A characteristic polynomial for hard-core bosons on a bow tie

The bonds ⟨ij⟩ are 1–2, 1–3, 2–3, 3–4, 3–5, 4–5. N bosons, at most one to a site, have H = Σ [V nᵢnⱼ − t(bᵢ†bⱼ + bⱼ†bᵢ)]. Enclose the lowest eigenvalue E₀ for
  (a) N = 3; t = 1; V = 2 on 1–2, 4–5 and −4 elsewhere
  (b) N = 3; t = 1; V = 8
  (c) N = 3; t = 3; V = 3 on 1–2, 4–5 and −4 elsewhere
  (d) N = 3; t = 1; V = 4

Bounds are rounded outwards (lower ones down, upper ones up). Percentages come from the rounded numbers as printed.

(a) No off-diagonal element is positive, so by Perron–Frobenius some ground state is nonnegative and has every symmetry. Up to the site permutations (1 4 2 5) and (1 2), the amplitudes (with their weights) are ψ₁ on 11100 (2), ψ₂ on 11010 (4), ψ₃ on 10110 (4). The weight w counts the configurations that share an amplitude. H is symmetric for the squared norm Σ wψ², and ⟨H⟩ = Σ wψ(Hψ)/Σ wψ². On the amplitudes, H acts as
  (Hψ)₁ = −6ψ₁ − 2ψ₂
  (Hψ)₂ = −ψ₁ + ψ₂ − 2ψ₃
  (Hψ)₃ = −2ψ₂ − 10ψ₃
The sums of the principal minors, size by size, are −6 + 1 − 10 = −15; −8 + 60 − 14 = 38; 104. So q(x) = det(x − H) = x³ + 15x² + 38x − 104.

Expand about a whole number just below the spectrum: q(−11 + u) = u³ − 18u² + 71u − 38. The roots u are real because H is Hermitian, and positive because the signs alternate. With cₖ the coefficient of uᵏ, Σ 1/u = −c₁/c₀ and Σ 1/u² = (c₁² − 2c₀c₂)/c₀², and each sum exceeds the term of the lowest root. Σ 1/u = 71/38 gives E₀ ≥ −10.4648 (Newton's step), and Σ 1/u² = (71² − 2·38·18)/38² gives E₀ ≥ −11 + 38/√3673 ≥ −10.3730. The quotient of the sums is a weighted mean of the roots, so E₀ ≤ −11 + 71·38/3673 ≤ −10.2654. The trial state ψ = (1, 2, 11) has Hψ = (−10, −21, −114) and ⟨H⟩ = (−20 − 168 − 5016)/(2 + 16 + 484) = −2602/251 ≤ −10.3665.

Hence −10.3730 ≤ E₀ ≤ −10.3665, a gap of 0.27% of the trial energy's depth below the best unsymmetrized configuration (at −8). Numerically (uncertified) E₀ ≈ −10.36668, so the lower bound has 97% of the slack.

(b) Now
  (Hψ)₁ = 24ψ₁ − 2ψ₂
  (Hψ)₂ = −ψ₁ + 7ψ₂ − 2ψ₃
  (Hψ)₃ = −2ψ₂ + 14ψ₃
The minors add to 24 + 7 + 14 = 45; 166 + 336 + 94 = 596; 2228. So q(x) = x³ − 45x² + 596x − 2228.

Now q(6 + u) = u³ − 27u² + 164u − 56. Σ 1/u = 41/14 gives E₀ ≥ 6.3414, and Σ 1/u² = (164² − 2·56·27)/56² gives E₀ ≥ 6 + 56/√23872 ≥ 6.3624. Their quotient gives E₀ ≤ 6 + 164·56/23872 ≤ 6.3848. The trial state ψ = (1, 8, 2) has Hψ = (8, 51, 12) and ⟨H⟩ = (16 + 1632 + 96)/(2 + 256 + 16) = 872/137 ≤ 6.3650.

Hence 6.3624 ≤ E₀ ≤ 6.3650, a gap of 0.16% of the trial energy's depth below the best unsymmetrized configuration (at 8). Numerically E₀ ≈ 6.36285, so the upper bound has 83% of the slack.

(c) Now
  (Hψ)₁ = −5ψ₁ − 6ψ₂
  (Hψ)₂ = −3ψ₁ − 6ψ₃
  (Hψ)₃ = −6ψ₂ − 14ψ₃
The minors add to −5 − 14 = −19; −18 + 70 − 36 = 16; 432. So q(x) = x³ + 19x² + 16x − 432 = (x − 4)(x² + 23x + 108). The lowest root is E₀ = −23/2 − √97/2 ≈ −16.4244.

(d) Now
  (Hψ)₁ = 12ψ₁ − 2ψ₂
  (Hψ)₂ = −ψ₁ + 3ψ₂ − 2ψ₃
  (Hψ)₃ = −2ψ₂ + 6ψ₃
The minors add to 12 + 3 + 6 = 21; 34 + 72 + 14 = 120; 156. So q(x) = x³ − 21x² + 120x − 156.

Now q(1 + u) = u³ − 18u² + 81u − 56. The roots u are real because H is Hermitian, and positive because the signs alternate. With cₖ the coefficient of uᵏ, Σ 1/u = −c₁/c₀ and Σ 1/u² = (c₁² − 2c₀c₂)/c₀², and each sum exceeds the term of the lowest root. Σ 1/u = 81/56 gives E₀ ≥ 1.6913, and Σ 1/u² = (81² − 2·56·18)/56² gives E₀ ≥ 1 + 56/√4545 ≥ 1.8306. Their quotient gives E₀ ≤ 1 + 81·56/4545 ≤ 1.9981. The trial state ψ = (2, 10, 5) has Hψ = (4, 18, 10) and ⟨H⟩ = (16 + 720 + 200)/(8 + 400 + 100) = 234/127 ≤ 1.8426.

Hence 1.8306 ≤ E₀ ≤ 1.8426, a gap of 0.56% of the trial energy's depth below the best unsymmetrized configuration (at 4). Numerically E₀ ≈ 1.8413, so the lower bound has 89% of the slack.